Choosing moments to bound the energy of the anion of o-xylylene in the Pariser–Parr–Pople model

The neutral parent is C₈H₈, with the SMILES C=C1C=CC=CC1=C. Its eight carbons, numbered in that order, have one π orbital each, and the eight bonds are 1–2–…–8 and 2–7. The Hamiltonian is H = −Σ tᵢⱼhᵢⱼ + U Σ nᵢ↑nᵢ↓ + Σ Vᵢⱼ(nᵢ − 1)(nⱼ − 1), where hᵢⱼ = Σσ (c†ᵢσ cⱼσ + h.c.) hops along a bond. The hopping tᵢⱼ is 2.2 eV on 2–3, 2–7, 4–5 and 6–7, and 2.6 eV on the other bonds, with U = 8 eV. The geometry is idealized as flat, with bonds of 1.4 Å, regular rings and radial bonds from the rings. The last sum has each pair of atoms once. At r Å apart, Vᵢⱼ is the screened form U/(2√(1 + 0.6117r²)) rounded to 0.01 eV, which at the shortest distances gives 2.70 eV at 1.40 Å, 1.87 eV at 2.42 Å and 1.66 eV at 2.80 Å.

E₀ is the lowest energy of this finite lattice model with nine π electrons. Which of 10 families of constraints raise a lower bound on it most cheaply?

Bounds are rounded outwards (lower ones down, upper ones up), and in the table of candidates, shares between 1.5% and 2% are rounded down. Unless stated otherwise, gaps and percentages come from the printed numbers.

The Hückel levels are ±5.174, ±3.144, ±2.974 and ±0.944 eV, so nine free electrons leave an open shell, with one in the orbital at 0.944 eV, at a total of −23.53 eV. With the interaction, the best determinant found gives E₀ ≤ −7.7963 eV, and a Lanczos vector of spin 1/2 over 3920 determinants gives E₀ ≤ −9.1541 eV. Their difference, 1.3578 eV, serves as the correlation energy.

A ground state chosen with total Sᶻ = ½ makes the matrix ⟨A†B⟩ positive semidefinite for A, B in any list of operators, and has ⟨A†(Σnᵢ − 9)⟩ = ⟨A†(Sᶻ − ½)⟩ = 0, so the least ⟨H⟩ under these conditions is a lower bound. The first list has 1, cᵢσ, nᵢ, nᵢ↑nᵢ↓, cᵢ↑cᵢ↓, the spins Sᵢ and their adjoints. Averaging over the symmetry (1↔8, 2↔7, 3↔6, 4↔5) leaves 208 unknown moments, and the bound is −15.9839 eV. No state has the optimal moments found. They make atom 2 empty, single and double with probabilities p₀ = 0.000, p₁ = 0.932 and p₂ = 0.068, for which Cauchy–Schwarz limits √(⟨h₁₂⟩² + ⟨h₂₃⟩² + ⟨h₂₇⟩²) to √(8p₁)(√p₀ + √p₂) = 0.71, yet they have √(1.491² + 0.943² + 0.755²) = 1.92.

At atom 2 the equations of motion are
  [c₂↑, H] = −2.6c₁↑ − 2.2c₃↑ − 2.2c₇↑ + 8n₂↓c₂↑ + φc₂↑,
  [n₂↓c₂↑, H] = 8n₂↓c₂↑ + φn₂↓c₂↑ − 2.6(n₂↓c₁↑ − S⁻₂c₁↓ + c†₁↓c₂↑c₂↓) − 2.2(n₂↓c₃↑ − S⁻₂c₃↓ + c†₃↓c₂↑c₂↓) − 2.2(n₂↓c₇↑ − S⁻₂c₇↓ + c†₇↓c₂↑c₂↓),
where φ = 2.7(n₁ − 1) + 2.7(n₃ − 1) + 2.7(n₇ − 1) + 1.87(n₄ − 1) + … is the potential of the other atoms.
They suggest some of these 10 candidates, each taken together with adjoints, spin-rotated images and i ↔ j:
- Hubbard operators: nᵢ↓cᵢ↑ on the 8 atoms
- bond hops: c†ᵢσ cⱼσ′ on the 8 bonds
- spin-dressed electrons: Sᶻᵢcⱼ↑ + S⁻ᵢcⱼ↓ on the 8 bonds
- charge-dressed electrons: nᵢcⱼ↑ on the 8 bonds
- pair-dressed holes: c†ⱼ↓cᵢ↑cᵢ↓ on the 8 bonds
- spin-3/2 operators: S⁺ᵢcⱼ↓ on the 8 bonds
- spin-dressed Hubbard operators: Sᶻᵢ(nⱼ↓ − ½)cⱼ↑ + S⁻ᵢ(nⱼ↑ − ½)cⱼ↓ on the 8 bonds
- distant pair dressings: c†ₖ↓cᵢ↑cᵢ↓ on the 10 pairs i, k two bonds apart
- distant hops: c†ᵢσ cₖσ′ on the 10 pairs i, k two bonds apart
- two-site density matrices: ρ ⪰ 0 on the 8 bonds

Each round tries every candidate left. The table gives the share of the remaining gap that it closes, and in brackets the moments that it adds. Of those that close at least 2% and a third of the round's largest share, the best per added moment is kept. A row ends when its family is kept. We stop after six rounds. Figures for sets whose bounds aren't printed use unrounded values.

candidate | round 1 | round 2 | round 3 | round 4 | round 5 | round 6
Hubbard operators | 73% (88) | 64% (62)
bond hops | 78% (369) | 63% (353) | 29% (353) | 17% (323) | 26% (278)
spin-dressed electrons | <0.1% (245) | 35% (219) | 23% (315) | 33% (479)
charge-dressed electrons | 38% (230) | 16% (204) | 32% (300)
pair-dressed holes | 46% (210) | 21% (194) | 8% (290) | 18% (444) | 23% (598) | 23% (588)
spin-3/2 operators | 0.1% (355) | 5% (332) | 3% (428) | 4% (592) | 6% (651) | 6% (636)
spin-dressed Hubbard operators | <0.1% (270) | 17% (244) | 11% (315) | 10% (529) | 14% (608) | 16% (608)
distant pair dressings | 1% (298) | 4% (298) | 4% (398) | 5% (618) | 8% (812) | 10% (812)
distant hops | 1.9% (471) | 5% (471) | 2% (451) | 1.8% (409) | 5% (372) | 16% (576)
two-site density matrices | 42% (26)

round | added | moments | largest block | seconds for the kept set | E₀ ≥ | gap/correlation energy
1 | two-site density matrices | 234 | 12 | 0.3 | −13.1320 | 293%
2 | Hubbard operators | 296 | 12 | 0.4 | −10.5739 | 105%
3 | charge-dressed electrons | 596 | 16 | 0.8 | −10.1265 | 72%
4 | spin-dressed electrons | 1075 | 24 | 3.4 | −9.8026 | 48%
5 | bond hops | 1353 | 28 | 4.6 | −9.6336 | 35%
6 | pair-dressed holes | 1941 | 32 | 9.2 | −9.5245 | 27%

The spin-dressed electrons work together with the two-site density matrices: they raise the bound by 0.003 eV in round 1, but by 1.402 eV in round 2. Once the Hubbard operators are in, the gain from bond hops falls from 2.488 eV to 0.412 eV. Leaving one family out of the final set multiplies its gap by 1.00 (two-site density matrices), 1.57 (Hubbard operators), 1.44 (charge-dressed electrons), 1.84 (spin-dressed electrons), 1.35 (bond hops) and 1.29 (pair-dressed holes).

Here are some uncertified moments of the optima found, beside the symmetry-averaged trial state's. Spin correlations are left out where the energy needn't fix them yet.

moment | round 1 | round 2 | round 6 | trial state
⟨n₁⟩ | 1.249 | 1.165 | 1.180 | 1.195
⟨n₂⟩ | 1.075 | 1.094 | 1.081 | 1.076
⟨n₃⟩ | 1.103 | 1.125 | 1.119 | 1.111
⟨n₄⟩ | 1.073 | 1.116 | 1.119 | 1.118
⟨n₁↑n₁↓⟩ | 0.286 | 0.213 | 0.238 | 0.257
⟨n₂↑n₂↓⟩ | 0.145 | 0.241 | 0.232 | 0.233
⟨n₃↑n₃↓⟩ | 0.145 | 0.224 | 0.230 | 0.237
⟨n₄↑n₄↓⟩ | 0.135 | 0.228 | 0.235 | 0.245
⟨h₁₂⟩ | 1.208 | 1.349 | 1.339 | 1.379
⟨h₂₃⟩ | 1.165 | 0.947 | 0.919 | 0.887
⟨h₂₇⟩ | 0.962 | 0.783 | 0.775 | 0.721
⟨h₃₄⟩ | 1.261 | 1.318 | 1.327 | 1.390
⟨h₄₅⟩ | 1.268 | 1.071 | 1.031 | 0.991
⟨S₁·S₂⟩ | – | – | −0.287 | −0.296
⟨S₂·S₃⟩ | – | – | −0.138 | −0.112
⟨S₂·S₇⟩ | – | – | −0.079 | −0.065
⟨S₃·S₄⟩ | – | – | −0.285 | −0.288

The mean occupations per one-electron orbital, each rounded on its own, are:

level | round 1 | round 2 | round 6 | trial state
−5.174 | 1.985 | 1.985 | 1.966 | 1.962
−3.144 | 1.979 | 1.957 | 1.942 | 1.946
−2.974 | 1.973 | 1.963 | 1.946 | 1.940
−0.944 | 1.952 | 1.820 | 1.837 | 1.903
0.944 | 1.025 | 0.989 | 1.028 | 1.022
2.974 | 0.011 | 0.140 | 0.124 | 0.083
3.144 | 0.029 | 0.121 | 0.117 | 0.092
5.174 | 0.046 | 0.026 | 0.041 | 0.052

With the multipliers checked in interval arithmetic, the families kept give −9.5245 ≤ E₀ ≤ −9.1541 eV.